The ground-state spin of Fe₆Mn as a centred wheel with 6 spokes

Sites 1…6 are Fe³⁺ (s = 5/2); site 7 is Mn²⁺ (s = 5/2). H = Σ J Sᵢ·Sⱼ over 12 bonds (model values, cm⁻¹):
J = 20 on 1–2, 1–6, 2–3, 3–4, 4–5, 5–6
J = 10 on 1–7, 2–7, 3–7, 4–7, 5–7, 6–7
Without diagonalizing, which total spin from 1/2 to 35/2 has the least energy E(S)? M is the total Sᶻ.

Bounds are rounded outwards (lower ones down, upper ones up) unless marked “about”. Differences and the percentage come from the printed bounds.

Lieb–Mattis fails on the loop 1–2–7–1, with its 3 antiferromagnetic bonds. A best collinear state turns 2, 4, 6 down and frustrates 1–7, 3–7, 5–7, for an energy −1125 + 2×187.5 = −750 and |M| = 5/2.

S(A) sums the spins on the sites A, and a ⊗ b → c gives the sizes of two spins and of their sum. In a coupled state Sᵢ acts as gᵢS(A) (projection theorem), with g = 1 at first. Joining A to B adds the energy K times the product S(A)·S(B), where K = Σ J gᵢgⱼ over the bonds between them:
  Align S(1,3,5) to 15/2: g = 1/3.
  Align S(2,4,6) to 15/2: g = 1/3.
  S(1,3,5) with S(2,4,6), 15/2 ⊗ 15/2 → 2: product (6 − 63.75 − 63.75)/2 = −60.75, K = 6×20×(1/3)×(1/3) = 40/3, energy −810; g scales by 1/2 and 1/2.
  S(1…6) with S₇, 2 ⊗ 5/2 → 1/2: product (0.75 − 6 − 8.75)/2 = −7, K = 6×10×(1/6) = 10, energy −70.
So min E ≤ −810 − 70 = −880, with S = 1/2. A matrix-product state certifies E(1/2) ≤ −907.2. Any sector with a lower bound above that is out.

Split H − 90M into solvable pieces, whose minima add up to a lower bound. M′ is a piece's own M:
  15 S₁·S₂ − 30M′ is least at 5/2 ⊗ 5/2 → 1: 15×(−7.75) − 30×1 = −146.25; likewise S₁·S₆, S₂·S₃, S₃·S₄, S₄·S₅ and S₅·S₆
  2.5 S(1,2,7)² − 15M′ is least at spin 5/2: 2.5×8.75 − 15×(5/2) = −15.625; likewise S(1,6,7)², S(2,3,7)², S(3,4,7)², S(4,5,7)² and S(5,6,7)²
Bonds in several pieces get their full J: 15 + 5 = 20 on 1–2; 2×5 = 10 on 1–7 (and bonds equivalent by symmetry). The pieces' fields total 2×30 + 2×15 = 90 on 1…6; 6×15 = 90 on 7. Subtract the squares' s(s+1) terms, 393.75. The sum is −6×146.25 − 6×15.625 − 393.75 = −1365, so at M = S, E(S) ≥ −1365 + 90S. That reaches −907.2 at S ≈ 5.09, and excludes S ≥ 11/2.

A moment bound minimizes ⟨H⟩ requiring only ⟨O†O⟩ ≥ 0 for spin polynomials O of a given degree (at degree 3, scalars and vectors on connected sites), and that S² acts as S(S+1) in the moments used. Optimality adds two facts about a sector's lowest state: ⟨[H, Sᵢ·Sⱼ×Sₖ]⟩ = 0, and ⟨[O, [H, O]]⟩ ≥ 0 for O = Σ c Sᵢ·Sⱼ. Certified bounds on E(S) (costs are for S = 1/2), with a dash where one wasn't run:
S | multiplets | degree 1 (4 moments, <0.1 s) ≥ | degree 2 (34, <0.1 s) ≥ | + optimality (34, 0.1 s) ≥ | + degree 3 (155, 0.9 s) ≥ | trial ≤
1/2 | 1050 | −1082.71 | −909.63 | −909.00 | −909.00 | −907.20
3/2 | 1974 | −1073.27 | −901.78 | −901.22 | −899.96 | −899.86
5/2 | 2666 | −1050.01 | −880.28 | – | – | –
7/2 | 3060 | −1013.30 | −841.78 | – | – | –
9/2 | 3150 | −963.23 | −789.64 | – | – | –
At S = 1/2 the degree 3 minimization didn't converge, so the previous column's bound is repeated.
The spins not listed are already excluded.

Degree 1 removes none; degree 2 removes S = 3/2 to 9/2. E(1/2) is enclosed to 1.8 cm⁻¹ (0.20% of 907.2). So the ground state has S = 1/2, and not the collinear 5/2. The lowest level of another spin lies between −899.96 + 907.2 = 7.24 and −899.86 + 909 = 9.14 cm⁻¹ higher. In H − hM, no higher spin crosses before h = 7.24 cm⁻¹, about 7.8 T at g = 2 (0.9337 cm⁻¹ per tesla).

Uncertified, symmetrized ⟨Sᵢ·Sⱼ⟩ at S = 1/2 in the last relaxation (trial state in brackets), for one bond of each symmetry class: −6.97 (−6.98) on 1–2, −1.17 (−1.17) on 1–7.